Moment hierarchy for the spin-1/2 Heisenberg model on a bond-depleted simple cubic lattice, J = (1, 1, 1)

Spins 1/2 sit on an infinite simple cubic lattice with 1/4 of its bonds removed. Its 3D cell has eight sites (A1, A2, B1 to B6), and B1(0,0,1) is B1 shifted by (0,0,1) cells. Each cell's 18 bonds form three symmetry classes:
class 1, J₁ = 1: A1–B1, A1–B3, A1–B4, A2–B2, A2–B5, A2–B6 (making three-arm stars)
class 2, J₂ = 1: B1–B2, B1–B6, B2–B4, B3–B5, B3–B6, B4–B5 (making hexagons)
class 3, J₃ = 1: A1–B1(0,0,1), A1–B3(0,−1,0), A1–B4(−1,0,0), A2–B2(0,1,0), A2–B5(0,0,−1), A2–B6(1,0,0) (making three-arm stars)
H = Σ J Sᵢ·Sⱼ counts each bond once, with ħ = 1. Bound the ground-state energy per site, e.

Bounds and proved ranges are rounded outwards (lower ends down, upper ends up), and a tiny safety margin can shift even round values. Gaps and percentages come from the printed numbers.

Let c₁, c₂, c₃ be the means of ⟨S·S⟩ over each class. Then e = 0.75 c₁ + 0.75 c₂ + 0.75 c₃. Squares give a first bound. Their four-spin terms cancel by S×S = iS, and an unbonded pair is given its extreme S·S.
Let S be A1's spin, and L₁ the sum over B1, B3, B4 and L₃ the sum over B1(0,0,1), B3(0,−1,0), B4(−1,0,0). For U = −4S − 0.5 L₁ − 0.5 L₃ + iS×(L₁ + L₃) and V = 2 + S·(L₁ + L₃),
  0 ≤ U†·U + V² = 16 + 14S·L₁ + 14S·L₃ + L₁² + 2L₁·L₃ + L₃².
On average S·L₁ = 3c₁, S·L₃ = 3c₃, L₁² ≤ 3.75, L₁·L₃ ≤ 2.25 and L₃² ≤ 3.75, so 42c₁ + 42c₃ ≥ −28.
Let S be B1's spin, and L₁ the spin of A1, L₂ the sum over B2, B6 and L₃ the spin of A1(0,0,−1). For U = −2.7 S − 0.4 L₁ − 0.5 L₂ − 0.4 L₃ + iS×(0.8 L₁ + L₂ + 0.8 L₃) and V = 1.3 + S·(0.8 L₁ + L₂ + 0.8 L₃),
  0 ≤ U†·U + V² = 7.1575 + 7.28 S·L₁ + 8.7 S·L₂ + 7.28 S·L₃ + 0.64 L₁² + 1.6 L₁·L₂ + 1.28 L₁·L₃ + L₂² + 1.6 L₂·L₃ + 0.64 L₃².
On average S·L₁ = c₁, S·L₂ = 2c₂, S·L₃ = c₃, L₁² = 0.75, L₁·L₂ ≤ 0.5, L₁·L₃ ≤ 0.25, L₂² ≤ 2, L₂·L₃ ≤ 0.5 and L₃² = 0.75, so 7.28 c₁ + 17.4 c₂ + 7.28 c₃ ≥ −12.0375.
Multiplying by 0.01039 and 0.0431 and adding gives e ≥ −0.80974 + R, with the remainder R = −0.00015 c₁ + 0.00006 c₂ − 0.00015 c₃ (rounded away from zero). Since c₁ ≤ 1/4, c₂ ≥ −3/4 and c₃ ≤ 1/4, R ≥ −0.00012. So e ≥ −0.8099.

Any state bounds e from above. These repeat a unit along the given cell vectors, perhaps with commuting or disjoint gates on top, so that interval arithmetic can evaluate them on the infinite lattice.
optimized unit | repeated by | e ≤
eight unentangled spins | (1,0,0) (0,1,0) (0,0,1) | −0.5625 + 10⁻⁶
eight spins with 18 commuting gates exp(−iθSᶻSᶻ), one a bond, in local axes | (1,0,0) (0,1,0) (0,0,1) | −0.6974
one 16-site cluster | (1,1,0) (1,0,1) (0,1,1) | −0.6804
one 16-site cluster joined by four 4-site gates | (1,1,0) (1,0,1) (0,1,1) | −0.7128

The matrix ⟨P†Q⟩ over any list of operators is positive semidefinite in every state. A ground state averaged over symmetries keeps its energy, so entries can be equated under translations and 12 point operations, and many vanish or coincide by spin symmetries and time reversal. Optimizing over the remaining entries, or moments, is a semidefinite program, whose dual certificate is verified in interval arithmetic. Lists are centred on A1 and B1, with 1 included, and reach is the sum of an operator's sites' distances from the centre, in bonds. For example, with A1, B1, B1(0,0,1) as sites 0 to 2, the matrix's real part, summed over components, includes
P \ Q | S₀ | S₁ | S₂ | iS₀×S₁ | iS₀×S₂
S₀ | 3/4 | c₁ | c₃ | −c₁ | −c₃
S₁ | c₁ | 3/4 | ⟨S₁·S₂⟩ | c₁ | 0
S₂ | c₃ | ⟨S₁·S₂⟩ | 3/4 | 0 | c₃
iS₀×S₁ | −c₁ | c₁ | 0 | 3/8 − (1/2)c₁ | (1/2)⟨S₁·S₂⟩
iS₀×S₂ | −c₃ | 0 | c₃ | (1/2)⟨S₁·S₂⟩ | 3/8 − (1/2)c₃

rung | operators added (how many at each centre) | moments | e ≥ | relative gap to −0.7128 | uncertified c₁, c₂, c₃ | seconds
1 | Sᵢ to reach 1 (7+5) | 10 | −1.6876 | 137% | −0.75, −0.75, −0.75 | <0.1
2 | Sᵢ to reach 3 (59+48) | 155 | −1.6876 | 137% | −0.75, −0.75, −0.75 | <0.1
3 | Sᵢ·Sⱼ on bonds to reach 3 (24+20) | 233 | −1.1052 | 55% | −0.48, −0.52, −0.48 | 0.1
4 | Sᵢ×Sⱼ on bonds to reach 3 (24+20) | 388 | −0.7640 | 7.2% | −0.32, −0.38, −0.32 | 0.2
5 | rank-2 SᵢSⱼ on bonds to reach 3 (24+20) | 388 | −0.7640 | 7.2% | −0.32, −0.38, −0.32 | 0.3
6 | products of spins two steps apart to reach 2 (90+57) | 980 | −0.7482 | 5.0% | −0.32, −0.38, −0.30 | 1
7 | three-spin products to reach 2 (60+24) | 1247 | −0.7477 | 4.9% | −0.32, −0.38, −0.30 | 2
8 | Sᵢ to reach 4 (119+110); Sᵢ·Sⱼ on bonds to reach 5 (78+62); Sᵢ×Sⱼ on bonds to reach 5 (78+62) | 4457 | −0.7407 | 3.9% | −0.31, −0.38, −0.30 | 44
Rank 2 is the symmetric traceless part of the tensor product, and pairs two steps apart get all three products. Three-spin products live on connected triples, as Sᵢ(Sⱼ·Sₖ) and Sᵢ·(Sⱼ×Sₖ). The levels of a two-arm star require 2c₂ ≥ −1, but rungs 1, 2 and 3 have −1.50, −1.50 and −1.04. Rung 4 has −0.76.

Starting from rung 7's −0.7477, each group of operators is either dropped or extended by one shell, and the extensions' gains were used to choose rung 8:
operators | e ≥ if dropped | next reach (how many) | moments | e ≥ if extended
Sᵢ | −0.7690 | 4 (119+110) | 2469 | −0.7441
Sᵢ·Sⱼ on bonds | −0.7481 | 5 (78+62) | 1913 | −0.7477
Sᵢ×Sⱼ on bonds | −0.7619 | 5 (78+62) | 2569 | −0.7442
rank-2 SᵢSⱼ on bonds | −0.7477 | not run | – | –
products of spins two steps apart | −0.7586 | not run | – | –
three-spin products | −0.7482 | 3 (132+88) | 1874 | −0.7463
Dropping Sᵢ costs most, 0.0213 or 61% of that rung's gap. Adding Sᵢ·Sⱼ on bonds gained 0.5824 at first, but only 0.0004 of that is lost by dropping them now.

Rung 8 raises the −0.8099 worked out above to −0.7407, with a separate certificate that isn't printed. So −0.7407 ≤ e ≤ −0.7128, which is 0.1503 to 0.1782 below the unentangled state's −0.5625. Quantum Monte Carlo on 1728 sites at temperature 1/40 gives an uncertified −0.7169 ± 0.0001, 85% of the way from the lower bound to the upper. Minimizing and maximizing a mean under rung 7 and e ≤ −0.7128 bounds it too.
symmetry-averaged mean | rung 8, uncertified | best trial state | proved range
c₁ | −0.314 | −0.310 | −0.392 to −0.197
c₂ | −0.377 | −0.357 | −0.426 to −0.296
c₃ | −0.297 | −0.284 | −0.384 to −0.172
S·S on A1–B2 (2 steps) | 0.217 | not run | ≥ 0.106
S·S on A1–B2(−1,0,0) (2 steps) | 0.192 | not run | 0.073 to 0.244
S·S on A1–A2 (3 steps) | −0.200 | not run | −0.440 to 0.145
S·S on A1–A2(−1,0,0) (3 steps) | −0.191 | not run | not run
S·S on A1–B2(−1,0,1) (4 steps) | 0.180 | not run | not run

At other values of J₃, rung 7 and a state with commuting gates, its repeating unit and angles chosen afresh for each row, give these bounds, beside the rung's uncertified means:
J₃ | e ≥ | e ≤ | relative gap | c₁ | c₂ | c₃ | S·S on A1–B2
0.25 | −0.6179 | −0.5540 | 12% | −0.39 | −0.40 | −0.13 | 0.22
0.5 | −0.6497 | −0.5960 | 9.0% | −0.37 | −0.39 | −0.21 | 0.23
0.75 | −0.6945 | −0.6441 | 7.8% | −0.34 | −0.39 | −0.26 | 0.22
1.25 | −0.8066 | −0.7549 | 6.8% | −0.29 | −0.37 | −0.33 | 0.21
1.5 | −0.8695 | −0.8157 | 6.6% | −0.28 | −0.37 | −0.34 | 0.21
2 | −1.0034 | −0.9446 | 6.2% | −0.25 | −0.36 | −0.37 | 0.19